Covering a molecule with small reduced density matrices: 10 electrons in 8 orbitals of ethanethiol with its C2–S bond stretched to 4.25 Å

Ethanethiol (C₂H₆S, SMILES CCS, with its heavy atoms numbered from the left), with its C2–S bond stretched from 1.83 to 4.25 Å. Bond lengths in Å: C1–C2 1.52; C1–H5 1.09. We keep 10 electrons in 8 localized RHF/def2-SVP orbitals, and freeze the other 24. Filled in the mean field: 1 = σ(C1–C2), 2 = σ(C1–H5), 3 = s(S), 4 = p(S), 5 = σ(C2–S). Empty: 6 = σ*(C2–S), 7 = σ*(C1–C2), 8 = σ*(C1–H5).

H = Σ h_pq E_pq + ½ Σ (pq|rs)(E_pq E_rs − δ_qr E_ps), where E_pq = a_p†a_q + b_p†b_q, and a and b annihilate up and down electrons. Our bounds are for this finite model, defined by these rounded integrals, with h_pq = h_qp, (pq|rs) = (qp|rs) = (rs|pq) and all others zero. Repulsion integrals under 12 were replaced by their mean field. All energies are in millihartree.
h11 = −3196, h22 = −2860, h33 = −3106, h44 = −2639, h55 = −2574, h66 = −2506, h77 = −2273, h88 = −1986, h12 = −143, h13 = −1, h15 = 41, h16 = 12, h17 = −81, h18 = −52, h23 = 1, h25 = 40, h26 = −48, h27 = −62, h28 = −196, h35 = −25, h56 = 102, h57 = 22, h58 = −16, h67 = 60, h68 = 44, h78 = −16
(11|11) = 706, (11|22) = 401, (11|33) = 116, (11|44) = 115, (11|55) = 218, (11|66) = 395, (11|77) = 629, (11|88) = 399, (22|22) = 675, (22|33) = 93, (22|44) = 93, (22|55) = 150, (22|66) = 236, (22|77) = 420, (22|88) = 621, (33|33) = 549, (33|44) = 459, (33|55) = 351, (33|66) = 224, (33|77) = 116, (33|88) = 95, (44|44) = 468, (44|55) = 322, (44|66) = 210, (44|77) = 115, (44|88) = 95, (55|55) = 324, (55|66) = 290, (55|77) = 212, (55|88) = 148, (66|66) = 419, (66|77) = 383, (66|88) = 227, (77|77) = 616, (77|88) = 422, (88|88) = 625
(12|12) = 18, (16|16) = 25, (17|17) = 150, (18|18) = 17, (26|26) = 17, (27|27) = 21, (28|28) = 147, (34|34) = 91, (35|35) = 59, (36|36) = 26, (45|45) = 18, (56|56) = 142, (67|67) = 25, (78|78) = 22
(11|12) = 17, (11|16) = −12, (11|17) = −15, (11|25) = −22, (11|27) = 31, (11|28) = 91, (11|56) = 149, (11|57) = −33, (11|58) = −15, (11|67) = 17, (11|68) = 26, (22|12) = 24, (22|15) = −20, (22|17) = 87, (22|18) = 26, (22|25) = 26, (22|26) = 67, (22|56) = 75, (22|57) = −23, (22|58) = −30, (22|67) = 18, (22|68) = 24, (33|56) = −142, (33|57) = 20, (33|58) = 24, (33|67) = −16, (33|68) = −15, (44|56) = −124, (44|57) = 18, (44|58) = 22, (44|67) = −14, (44|68) = −13, (55|17) = −32, (55|26) = −17, (55|28) = 15, (55|56) = −45, (55|58) = 15, (66|17) = −85, (66|25) = −22, (66|26) = −31, (66|27) = 17, (66|28) = 30, (66|56) = 102, (77|12) = 12, (77|25) = −16, (77|27) = 21, (77|28) = 100, (77|56) = 141, (77|57) = −32, (77|58) = −12, (77|67) = 17, (77|68) = 32, (88|12) = 15, (88|15) = −18, (88|17) = 97, (88|18) = 19, (88|25) = 24, (88|26) = 61, (88|56) = 69, (88|57) = −24, (88|58) = −31, (88|67) = 14, (88|68) = 23
(12|18) = 15, (12|27) = 14, (12|78) = 14, (15|16) = 14, (15|17) = −13, (15|67) = −13, (16|67) = −22, (17|25) = 13, (17|26) = 33, (17|28) = 38, (17|56) = −43, (18|27) = 12, (18|78) = 17, (25|56) = −15, (26|56) = −12, (27|78) = 17, (28|58) = 13, (28|68) = 25, (35|36) = −40, (56|57) = −17, (56|58) = −13, (56|68) = 12

We want to raise a lower bound on the energy E of the lowest singlet by treating small clusters of orbitals exactly. Which clusters should they be, and how much does it matter that they agree where they overlap? The variational 2-RDM (two-electron reduced density matrix) lower bound, or bootstrap, is a semidefinite program. Its unknowns are the one- and two-body moments (expectation values), and it minimizes ⟨H⟩ under conditions that the true state meets. The moments that it finds, the minimizer, need not be those of any state. They can be taken real, and averaged over spin rotations and the changes of orbitals' signs that leave H unchanged. We start with the sum rules ⟨N⟩ = 10, ⟨E_pq N⟩ = 10⟨E_pq⟩ and ⟨S²⟩ = 0, and with ⟨O†O⟩ ≥ 0 for every O that removes two electrons (the P condition), adds two (Q) or moves one (G). At each step we try several further conditions, and keep the cheapest that gains at least nine tenths as much as the best.

For orbital 1, say, α1 = a1†a1, β1 = b1†b1, α1′ = 1 − α1, n1 = E11, m1 = 2 − n1, S1 is its spin, and d1 projects on double occupation. A configuration lists the number of electrons in each orbital. The upper bound comes from a trial state, here the lowest singlet eigenvector, at −17250.572. Its main configurations, with their weights rounded down, are 22222000 63.5%, 22220200 21.3%, 22221100 10.8%, 22220101 0.73%, 22220110 0.61%, 20222002 0.48%. Numbers are computed in floating point unless they are called proved. Proved bounds are rounded outwards. Unproved energies and gains can be off by 1 in their last digit, as we round them so that they add up. Working uses the printed numbers, an expectation value given without working uses the unrounded moments, and a 0 may be a small number rounded.

Step 1. P, Q and G give −17257.804, which leaves a gap of 7.232. We show a few of the moments, rounded, in units of 10⁻⁴. We mostly pick ones that differ a lot from the trial state's, or that a test below depends on.
moment | meaning | trial state | minimizer
m1m2 | holes in σ(C1–C2) times holes in σ(C1–H5) | 22 | 147
m1n7 | holes in σ(C1–C2) times electrons in σ*(C1–C2) | 315 | 434
m2n7 | holes in σ(C1–H5) times electrons in σ*(C1–C2) | 32 | 176
n7n8 | electrons in σ*(C1–C2) times electrons in σ*(C1–H5) | 19 | 160
E71² | a pair from σ(C1–C2) to σ*(C1–C2) | −1569 | −1741
E72n6 | an electron from σ(C1–H5) to σ*(C1–C2), times electrons in σ*(C2–S) | −345 | −828
E71E62 | electrons from σ(C1–C2) to σ*(C1–C2) and from σ(C1–H5) to σ*(C2–S) | −426 | −722
Against the trial state, the minimizer changes the terms of H that move no electrons by +10.89. Among the others, it saves most on moving a pair from σ(C1–C2) to σ*(C1–C2) (−2.57), then two electrons from σ(C1–C2) and σ(C1–H5) to σ*(C2–S) and σ*(C1–C2) (−1.95), then an electron from σ(C1–C2) to σ*(C1–C2) (−1.80).

Erdahl's T1 condition is ⟨O†O + OO†⟩ ≥ 0 for any sum O of products of three annihilators. The three-body terms cancel. T2 is like T1, but for products of a creator followed by two annihilators. The negative eigenvalues of the whole T1 matrix, over spin orbitals, add up to −1709 in those units, with most weight on products of the orbitals 167 (9%), 278 (9%), 258 (7%) and 157 (7%). Those of T2 add up to −8252, led by 5†17 (4%), 6†17 (3%), 6†28 (2%) and 7†67 (2%).

To find the numbered tests, we scan thousands of simple inequalities at the minimizer, and pick a few that it breaks, favouring short ones with a large estimated gain.

(1) This tests the amplitude for moving two electrons from σ(C1–C2) and σ*(C1–C2) to σ(C1–H5) and σ*(C1–H5) with the T1 operators u = a1a7b7, v = a2a7b8 and w = a1b2a8, writing (u,v) for ⟨u†v + vu†⟩.
(u,u) = ⟨α1α7β7 + α1′α7′β7′⟩ = ⟨½ m1 + d7 − ½ m1n7⟩ = ½(255) + 90 − ½(434) = 0.5
(v,v) = ⟨α2α7β8 + α2′α7′β8′⟩ = ⟨½ m2 − ¼ m2n7 − ¼ m2n8 + ¼ n7n8 + ⅓ S2·S7 − ⅓ S2·S8 − ⅓ S7·S8⟩ = ½(215) − ¼(176) − ¼(386) + ¼(160) + ⅓(−1) − ⅓(−11) − ⅓(−3) ≈ 11.3
(w,w) = ⟨α1β2α8 + α1′β2′α8′⟩ = ⟨½ n8 + ¼ m1m2 − ¼ m1n8 − ¼ m2n8 − ⅓ S1·S2 + ⅓ S1·S8 − ⅓ S2·S8⟩ = ½(318) + ¼(147) − ¼(134) − ¼(386) − ⅓(−4) + ⅓(3) − ⅓(−11) ≈ 72
(u,v) = ⟨a2†b8†b7a1⟩ = ⟨⅓ E21E87 + ⅙ E81E27⟩ = ⅓(−25) + ⅙(−16) = −11
(u,w) = ⟨−a7†b7†b2a8⟩ = ⟨−½ E72E78⟩ = −½(−23) = 11.5
(v,w) = 0
For O = 5u + 3v − w, (O,O) = 25(0.5) + 9(11.3) + 72 + 30(−11) − 10(11.5) − 6(0) ≈ −259, which is impossible. The trial state gives 255.

(2) This tests the amplitude for moving an electron from σ(C1–H5) to σ*(C1–C2) with the T2 operators u = E27a1, v = E21a7 and w = n6a1.
(u,u) = ⟨m1 − ½ m1m2 − ½ m1n7 + ½ m2n7 − 2 S2·S7⟩ = 255 − ½(147) − ½(434) + ½(176) − 2(−1) = 54.5
(v,v) = ⟨m1 − ½ m1m2 − ½ m1n7 + ½ m2n7 − 2 S1·S2⟩ = 255 − ½(147) − ½(434) + ½(176) − 2(−4) = 60.5
(w,w) = ⟨n6 + 2 d6⟩ = 5789 + 2(2242) = 10273
(u,v) = ⟨−½ m1 + ¼ m1m2 + ¼ m1n7 − ¼ m2n7 + S1·S2 − S1·S7 + S2·S7⟩ = −½(255) + ¼(147) + ¼(434) − ¼(176) + (−4) − (−44) + (−1) = 12.75
(u,w) = ⟨E72n6⟩ = −828
(v,w) = ⟨−½ E72n6⟩ = −½(−828) = 414
For O = 11u − 5v + w, (O,O) = 121(54.5) + 25(60.5) + 10273 − 110(12.75) + 22(−828) − 10(414) = −5378.5, which is impossible. The trial state gives 7972.

We can ask that a few orbitals have a positive reduced density matrix, with only the electron numbers and spins that the other orbitals can complete. Its higher moments are new unknowns, shared with any other condition on those orbitals.
A condition's cost is its number of Lagrange multipliers: one for an equation or inequality, and r(r + 1)/2 for each spin block with r rows, which makes 6304 for P, Q and G. Its least eigenvalue is that of its matrix at the current minimizer, in the moments' units, with a row for each distinct product of operators. Its gain is the rise in the bound when we add it and solve again. A density matrix has a row for each allowed state. Higher moments are chosen to make the least eigenvalue as large as possible, even where kept conditions share them.
We rank the small sets of orbitals by an estimate of their gain, and try the leading ones and a few others. Once we have kept two sets of four orbitals, we rank only sets of three, and try a set of four only if a test points to it or it was a runner-up in the last step.
condition | cost | least eigenvalue | gain
density matrix of {1,3,8} | 105 | 0.03 | 0.000
density matrix of {1,6,7} | 105 | −3.3 | 0.995
density matrix of {2,5,7} | 105 | −3.7 | 0.414
density matrix of {2,6,7} | 105 | −3.4 | 0.388
density matrix of {1,2,6,7} | 902 | −1.5 | 2.999
density matrix of {1,2,7,8} | 902 | −1.1 | 2.059
density matrix of {2,6,7,8} | 902 | −1.3 | 1.997
We keep the density matrix of {1,2,6,7}, and the gap falls to 4.233.

T2′ extends T2 by letting each of its two squares add its own single annihilators, on any of the same orbitals, to O. Braces limit O to some orbitals. Doublet or quartet limits O to that spin. An independent density matrix keeps its higher moments to itself, which matters only if it has two or more orbitals in common with another. Three-positivity is ⟨O†O⟩ ≥ 0 for every O with terms of degree one and three, with the three-body moments as new unknowns.
How much of that density matrix was needed? Each of these follows from it, and is tried in its place.
condition | cost | least eigenvalue | gain | part of its gain
T1 on {1,2,6,7} | 220 | −24 | 0.732 | 24%
quartet T2 on {1,2,6,7} | 300 | −31 | 1.072 | 36%
density matrices of {1,2,6}, {1,2,7}, {1,6,7} and {2,6,7} | 420 | −3.4 | 1.536 | 51%
independent density matrices of {1,2,6}, {1,2,7}, {1,6,7} and {2,6,7} | 420 | – | 1.479 | 49%
T2′ on {1,2,6,7} | 2928 | −76 | 2.374 | 79%
T1 on {1,2,6,7} plus T2′ on {1,2,6,7} | 3148 | – | 2.380 | 79%
three-positivity on {1,2,6,7} | 5732 | −69 | 2.855 | 95%

Step 2.
moment | meaning | trial state | minimizer
m4 | holes in p(S) | 5 | 101
m1n8 | holes in σ(C1–C2) times electrons in σ*(C1–H5) | 19 | 101
m2n8 | holes in σ(C1–H5) times electrons in σ*(C1–H5) | 318 | 373
S4·S6 | spin correlation of p(S) and σ*(C2–S) | 0 | −40
E65 | an electron from σ(C2–S) to σ*(C2–S) | 1501 | 1443

(3) This tests the amplitude for moving an electron from σ*(C2–S) to σ*(C1–H5) with the T1 operators u = b1a2a8 and v = b1a2a6.
(u,u) = ⟨β1α2α8 + β1′α2′α8′⟩ = ⟨½ n8 + ¼ m1m2 − ¼ m1n8 − ¼ m2n8 − ⅓ S1·S2 − ⅓ S1·S8 + ⅓ S2·S8⟩ = ½(312) + ¼(90) − ¼(101) − ¼(373) − ⅓(−3) − ⅓(9) + ⅓(−12) = 54
(v,v) = ⟨β1α2α6 + β1′α2′α6′⟩ = ⟨½ n6 + ¼ m1m2 − ¼ m1n6 − ¼ m2n6 − ⅓ S1·S2 − ⅓ S1·S6 + ⅓ S2·S6⟩ = ½(5761) + ¼(90) − ¼(204) − ¼(207) − ⅓(−3) − ⅓(3) + ⅓(−12) ≈ 2796
(u,v) = ⟨a8†a6 − a8†a6β1′ − a8†a6α2′⟩ = ⟨½ E86 − ⅓ E86m1 − ⅙ E86m2 + ⅙ E81E16 − ⅙ E82E26⟩ = ½(−801) − ⅓(18) − ⅙(−20) + ⅙(−30) − ⅙(−12) ≈ −406
For O = 7u + v, (O,O) = 49(54) + 2796 + 14(−406) = −242, which is impossible. The trial state gives 379.

condition | cost | least eigenvalue | gain if independent | gain
density matrix of {1,6,8} | 105 | −1.2 | 0.072 | 0.073
density matrix of {2,5,6} | 105 | −2.7 | 0.085 | 0.087
density matrix of {2,6,8} | 105 | −1.0 | 0.403 | 0.427
density matrix of {4,6,8} | 105 | 0.01 | – | 0.000
density matrix of {1,2,6,8} | 902 | −0.65 | 1.159 | 1.466
density matrix of {1,2,7,8} | 902 | −0.74 | 0.927 | 1.190
density matrix of {2,5,6,8} | 902 | −1.1 | 1.045 | 1.067
We keep the density matrix of {1,2,6,8}, and the gap falls to 2.767.

Step 3.
moment | meaning | trial state | minimizer
m4 | holes in p(S) | 5 | 67
m1n7 | holes in σ(C1–C2) times electrons in σ*(C1–C2) | 315 | 357
S4·S6 | spin correlation of p(S) and σ*(C2–S) | 0 | −27
E61E15 | electrons from σ(C1–C2) to σ*(C2–S) and from σ(C2–S) to σ(C1–C2) | −12 | −71
E71E65 | electrons from σ(C1–C2) to σ*(C1–C2) and from σ(C2–S) to σ*(C2–S) | 549 | 697

The negative eigenvalues of T1 add up to −646, led by 167 (11%), 258 (10%), 157 (10%) and 567 (7%). Those of T2 add up to −2869, led by 5†56 (4%), 5†17 (3%), 6†28 (3%) and 5†28 (3%).

(4) This tests the amplitude for moving an electron from σ(C2–S) to σ*(C2–S) with the T1 operators u = a1b5a7, v = b1a6a7 and w = a1b6a7.
(u,u) = ⟨α1β5α7 + α1′β5′α7′⟩ = ⟨½ n7 + ¼ m1m5 − ¼ m1n7 − ¼ m5n7 − ⅓ S1·S5 + ⅓ S1·S7 − ⅓ S5·S7⟩ = 24
(v,v) = ⟨β1α6α7 + β1′α6′α7′⟩ = ⟨½ m1 − ¼ m1n6 − ¼ m1n7 + ¼ n6n7 − ⅓ S1·S6 − ⅓ S1·S7 + ⅓ S6·S7⟩ = 29
(w,w) = ⟨α1β6α7 + α1′β6′α7′⟩ = ⟨½ m1 − ¼ m1n6 − ¼ m1n7 + ¼ n6n7 − ⅓ S1·S6 + ⅓ S1·S7 − ⅓ S6·S7⟩ = 47
(u,v) = ⟨−a6†b1†b5a1⟩ = ⟨⅙ E65m1 − ⅓ E61E15⟩ = 24
(u,w) = ⟨−b6†b5α1′ + b6†b5α7⟩ = ⟨−⅓ E65m1 + ⅓ E65n7 + ⅙ E61E15 + ⅙ E75E67⟩ = −27
(v,w) = ⟨−a1†b6†b1a6⟩ = ⟨⅔ S1·S6⟩ = 3
For O = 4u − 3v + 2w, (O,O) = 16(24) + 9(29) + 4(47) − 24(24) + 16(−27) − 12(3) = −211, which is impossible. The trial state gives 165.

condition | cost | least eigenvalue | gain if independent | gain
density matrix of {1,5,6} | 105 | −1.8 | 0.057 | 0.060
density matrix of {2,3,8} | 105 | 0.01 | 0.000 | 0.000
density matrix of {2,5,6} | 105 | −1.3 | 0.034 | 0.036
density matrix of {2,5,8} | 105 | −1.1 | 0.088 | 0.215
density matrix of {1,2,7,8} | 902 | −0.36 | 0.296 | 0.620
density matrix of {1,5,6,7} | 902 | −0.90 | 0.475 | 0.564
density matrix of {2,5,6,8} | 902 | −0.73 | 0.445 | 0.605
We keep the density matrix of {1,2,7,8}, and the gap falls to 2.147.

Step 4.
moment | meaning | trial state | minimizer
m4 | holes in p(S) | 5 | 45
m1n7 | holes in σ(C1–C2) times electrons in σ*(C1–C2) | 315 | 344
S4·S6 | spin correlation of p(S) and σ*(C2–S) | 0 | −16
E61E15 | electrons from σ(C1–C2) to σ*(C2–S) and from σ(C2–S) to σ(C1–C2) | −12 | −83
E71E65 | electrons from σ(C1–C2) to σ*(C1–C2) and from σ(C2–S) to σ*(C2–S) | 549 | 669
Against the trial state, the minimizer changes the terms of H that move no electrons by +4.31. Among the others, it saves most on moving two electrons from σ(C1–C2) and σ(C2–S) to σ*(C2–S) and σ*(C1–C2) (−1.03), then an electron from σ(C2–S) to σ*(C2–S) (−0.74), then two electrons from σ(C1–C2) and σ(C1–H5) to σ*(C2–S) and σ*(C1–C2) (−0.69).

(5) This tests the amplitude for moving an electron from σ(C2–S) to σ*(C2–S) with the T1 operators u = a1b5a7, v = b1a6a7 and w = a1b5a6.
(u,u) = ⟨α1β5α7 + α1′β5′α7′⟩ = ⟨½ n7 + ¼ m1m5 − ¼ m1n7 − ¼ m5n7 − ⅓ S1·S5 + ⅓ S1·S7 − ⅓ S5·S7⟩ = 24
(v,v) = ⟨β1α6α7 + β1′α6′α7′⟩ = ⟨½ m1 − ¼ m1n6 − ¼ m1n7 + ¼ n6n7 − ⅓ S1·S6 − ⅓ S1·S7 + ⅓ S6·S7⟩ = 29
(w,w) = ⟨α1β5α6 + α1′β5′α6′⟩ = ⟨½ n6 + ¼ m1m5 − ¼ m1n6 − ¼ m5n6 − ⅓ S1·S5 + ⅓ S1·S6 − ⅓ S5·S6⟩ = 598
(u,v) = ⟨−a6†b1†b5a1⟩ = ⟨⅙ E65m1 − ⅓ E61E15⟩ = 27
(u,w) = ⟨a7†a6 − a7†a6α1′ − a7†a6β5′⟩ = ⟨½ E76 − ⅙ E76m1 − ⅓ E76m5 − ⅙ E71E16 + ⅙ E75E56⟩ = −81
(v,w) = ⟨a7†b1†b5a1⟩ = ⟨−⅙ E75m1 + ⅓ E71E15⟩ = 2
For O = 7u − 5v + w, (O,O) = 49(24) + 25(29) + 598 − 70(27) + 14(−81) − 10(2) = −545, which is impossible. The trial state gives 596.

condition | cost | least eigenvalue | gain if independent | gain
density matrix of {1,5,6} | 105 | −2.1 | 0.070 | 0.073
density matrix of {2,5,6} | 105 | −1.4 | 0.032 | 0.035
density matrix of {2,5,7} | 105 | −1.1 | 0.015 | 0.016
density matrix of {3,5,7} | 105 | −0.01 | – | 0.001
density matrix of {1,5,6,7} | 902 | −0.88 | 0.381 | 0.440
density matrix of {2,5,6,8} | 902 | −0.62 | 0.301 | 0.412
We keep the density matrix of {1,5,6,7}, and the gap falls to 1.707.

Step 5.
moment | meaning | trial state | minimizer
m4 | holes in p(S) | 5 | 37
m4n6 | holes in p(S) times electrons in σ*(C2–S) | 9 | 45
S4·S6 | spin correlation of p(S) and σ*(C2–S) | 0 | −12
E71E62 | electrons from σ(C1–C2) to σ*(C1–C2) and from σ(C1–H5) to σ*(C2–S) | −426 | −517
E71E65 | electrons from σ(C1–C2) to σ*(C1–C2) and from σ(C2–S) to σ*(C2–S) | 549 | 622

The negative eigenvalues of T1 add up to −317, led by 258 (14%), 157 (10%), 567 (8%) and 268 (7%). Those of T2 add up to −1538, led by 5†28 (4%), 5†56 (4%), 6†28 (4%) and 5†17 (3%).

condition | cost | least eigenvalue | gain if independent | gain
density matrix of {2,5,6} | 105 | −1.1 | 0.012 | 0.024
density matrix of {2,5,7} | 105 | −0.47 | 0.003 | 0.003
density matrix of {2,5,8} | 105 | −1.1 | 0.112 | 0.131
density matrix of {5,6,8} | 105 | −0.97 | 0.011 | 0.018
density matrix of {2,5,6,8} | 902 | −0.61 | 0.341 | 0.464
We keep the density matrix of {2,5,6,8}, and the gap falls to 1.243.

These five additions cost 4510. Leaving out each addition in turn would lose 0.859, 0.411, 0.348, 0.492 and 0.464. For comparison, P, Q and G would leave 1.750 with all of T1 at a cost of 15792, or 0.191 with all of T2′ at a cost of 164856.

For the conditions that we kept, the Lagrange multipliers write H as a constant plus terms with nonnegative expectation values (a sum-of-squares certificate, too long to print). Rounding them and the trial state, checking in exact arithmetic and rounding the result outwards proves −17251.817 ≤ E ≤ −17250.572.
Evaluating the certificate in the trial state shows where the remaining gap is, rounded so as to add up: 0.048 in P, 0.154 in Q, 0.559 in G, 0.086 in the density matrix of {1,2,6,7}, 0.065 in the density matrix of {1,2,6,8}, 0.050 in the density matrix of {1,2,7,8}, 0.106 in the density matrix of {1,5,6,7} and 0.175 in the density matrix of {2,5,6,8}.